Weighted clusters for the mixed-spin (1, 1/2) XXZ model on the two-sublattice quartz net, Δ = −0.25

Spins 1 (A sites) and 1/2 (B sites) sit on the infinite quartz net (a chiral four-coordinated net). Its 3D cell has six sites (A1 to A3, B1 to B3), and B1(0,−1,0) is B1 shifted by (0,−1,0) cells. Each cell's twelve bonds are equivalent, with J = 1: A1–B1, A1–B1(0,−1,0), A1–B3(1,0,−1), A1–B3(0,−1,−1), A2–B1, A2–B1(−1,0,0), A2–B2, A2–B2(−1,−1,0), A3–B2, A3–B2(0,−1,0), A3–B3, A3–B3(1,0,0).
H = Σ J (SˣᵢSˣⱼ + SʸᵢSʸⱼ + Δ SᶻᵢSᶻⱼ) counts each bond once, with Δ = −0.25 and ħ = 1. Bound the ground-state energy per site, e.

Bounds are rounded outwards (lower ones down, upper ones up), and the levels in the term-by-term sum down. Gaps and percentages come from the printed numbers.

Let t be the mean of ⟨SˣSˣ + SʸSʸ⟩ over the bonds and z that of ⟨SᶻSᶻ⟩ over the bonds. Then e = 2t − 0.5 z. One bond splits by its total Sᶻ, with levels 0.0625 ± √(129/256), −0.125. Term by term, e ≥ −2 × 0.6474 = −1.2948.

Any state bounds e from above. These repeat a unit along the given cell vectors, perhaps with commuting or disjoint gates on top, so that interval arithmetic can evaluate them on the infinite lattice.
optimized unit | repeated by | e ≤
six unentangled spins | (1,0,0) (0,1,0) (0,0,1) | −1 + 10⁻⁶
six spins with 12 commuting gates exp(−iθSᶻSᶻ), one a bond, in local axes | (1,0,0) (0,1,0) (0,0,1) | −1.0281
two 12-site clusters | (2,0,0) (1,2,0) (0,0,1) | −1.0175
two 12-site clusters joined by one 4-site, six 3-site and one 2-site gate | (2,0,0) (1,2,0) (0,0,1) | −1.0264

For Anderson's cluster bound, spread one cell's total couplings, 12 for t and −3 for z, over the matching terms in a cluster, to make an operator W. Averaged over its symmetry copies, ⟨W⟩ = 6e in the ground state, so e ≥ λ/6 for its lowest eigenvalue λ. The weights can be tuned, and other terms added with weights that cancel over equivalent places, since neither changes that average. These are six of 50 clusters tried with tuned weights, each the best trade-off of bound and simplicity in its size range, except V, picked as a weaker contrast:
I, B1 with two of its four neighbours: B1, A1, A1(0,1,0)
II, B1 with its four neighbours: B1, A1, A2, A1(0,1,0), A2(1,0,0)
III, B1 with its four neighbours and two further sites: B1, A1, A1(0,1,0), A2, A2(1,0,0), B3(0,0,−1), B2(0,−1,0)
IV, B1 with its four neighbours and four further sites: B1, A1, A2, A1(0,1,0), A2(1,0,0), B2, B2(0,−1,0), B3(0,0,−1), B3(1,0,−1)
V, A1 with its four neighbours and four further sites: A1, B1, B1(0,−1,0), B3(1,0,−1), B3(0,−1,−1), A2(1,0,0), A2(0,−1,0), A3(0,0,−1), A3(0,−1,−1)
VI, a bond with its six neighbours and three further sites: A1, B1, B3(1,0,−1), A2(1,0,0), A1(0,1,0), B1(0,−1,0), B3(0,−1,−1), A2, B3(0,0,−1), A3(0,0,−1), B2(0,−1,0)

The table has certified lower bounds on e, with the number of free weights in brackets. The gap is from a row's best bound to the best trial state's energy, relative to that energy's magnitude, 1.0281.
cluster | sites | bonds | equal weights | tuned weights | added one- and two-site terms | added three-site terms | gap | seconds
I | 3 | 2 | −1.1639 | none free | none free | not run | 13% | <0.1
II | 5 | 4 | −1.0873 | none free | none free | none free | 5.8% | 0.2
III | 7 | 6 | −1.1130 | −1.0793 (4) | −1.0791 (8) | −1.0791 (21) | 5.0% | 0.7
IV | 9 | 8 | −1.1265 | −1.0741 (2) | none free | none free | 4.5% | 1
V | 9 | 8 | −1.1077 | −1.0916 (2) | −1.0907 (3) | −1.0907 (5) | 6.1% | 2
VI | 11 | 11 | −1.0990 | −1.0684 (20) | −1.0627 (78) | not run | 3.4% | 61
On VI, tuned weights close 43% of the gap from −1.0990 and added one- and two-site terms 8.0%. The 7 sites of III beat the 9 of V by 0.0116.

Number the sites of IV from 1 to 9. Each row's terms share its weight evenly.
for | terms | equal weight | mean in a ground state of that W | tuned weight
t | 1–2, 1–3, 1–4, 1–5 | 6 | −0.518 | 9.9
t | 2–9, 3–6, 4–8, 5–7 | 6 | −0.667 | 2.1
z | 1–2, 1–3, 1–4, 1–5 | −1.5 | −0.054 | −1.6
z | 2–9, 3–6, 4–8, 5–7 | −1.5 | −0.184 | −1.4
Equal weights let t be −0.667 on 2–9 but −0.518 on the equivalent 1–2. Tuning gives these two terms the weights 0.53 and 2.5, and both means become −0.552 in a mixture of the tuned W's lowest states. For total Sᶻ = 1/2, 3/2, 5/2, 7/2, 9/2, W's lowest levels are −6.4444, −6.3433, −6.1247, −5.7479, −5.1315, and no other sector goes below the least of them. With these rounded weights, interval Cholesky factorization proves W ≥ −6.4445, so e ≥ −1.0741.

The best lower bound is the table's entry for VI with added one- and two-site terms, whose certificate isn't printed. So −1.0627 ≤ e ≤ −1.0281, which is 0.0281 to 0.0627 below the unentangled state's −1. Quantum Monte Carlo on 1536 sites at temperature 1/20 gives an uncertified −1.0335 ± 0.0003, 84% of the way from the lower bound to the upper.
uncertified mean | optimum of cluster VI | best trial state | difference × coefficient in e
t | −0.5440 | −0.5233 | 0.0414
z | −0.0506 | −0.0371 | −0.0068
The last column adds up to 0.0346, which is cluster VI's gap.

Retuning cluster IV, without added terms, at other values of Δ gives these bounds, beside its uncertified means:
Δ | e ≥ | t | z
−0.85 | −1.0123 | −0.54 | −0.04
−0.65 | −1.0309 | −0.55 | −0.05
−0.45 | −1.0515 | −0.55 | −0.05
−0.05 | −1.0983 | −0.55 | −0.06
0.15 | −1.1240 | −0.55 | −0.07
0.55 | −1.1792 | −0.55 | −0.07
Used as a trial state at another Δ, the original ground state has energy e + (2z)(Δ + 0.25), which can't be below that row's bound. Since e ≤ −1.0281, Δ = 0.55 gives z ≥ (−1.1792 + 1.0281)/1.6 ≥ −0.095 and Δ = −0.85 gives z ≤ (−1.0123 + 1.0281)/(−1.2) ≤ −0.013.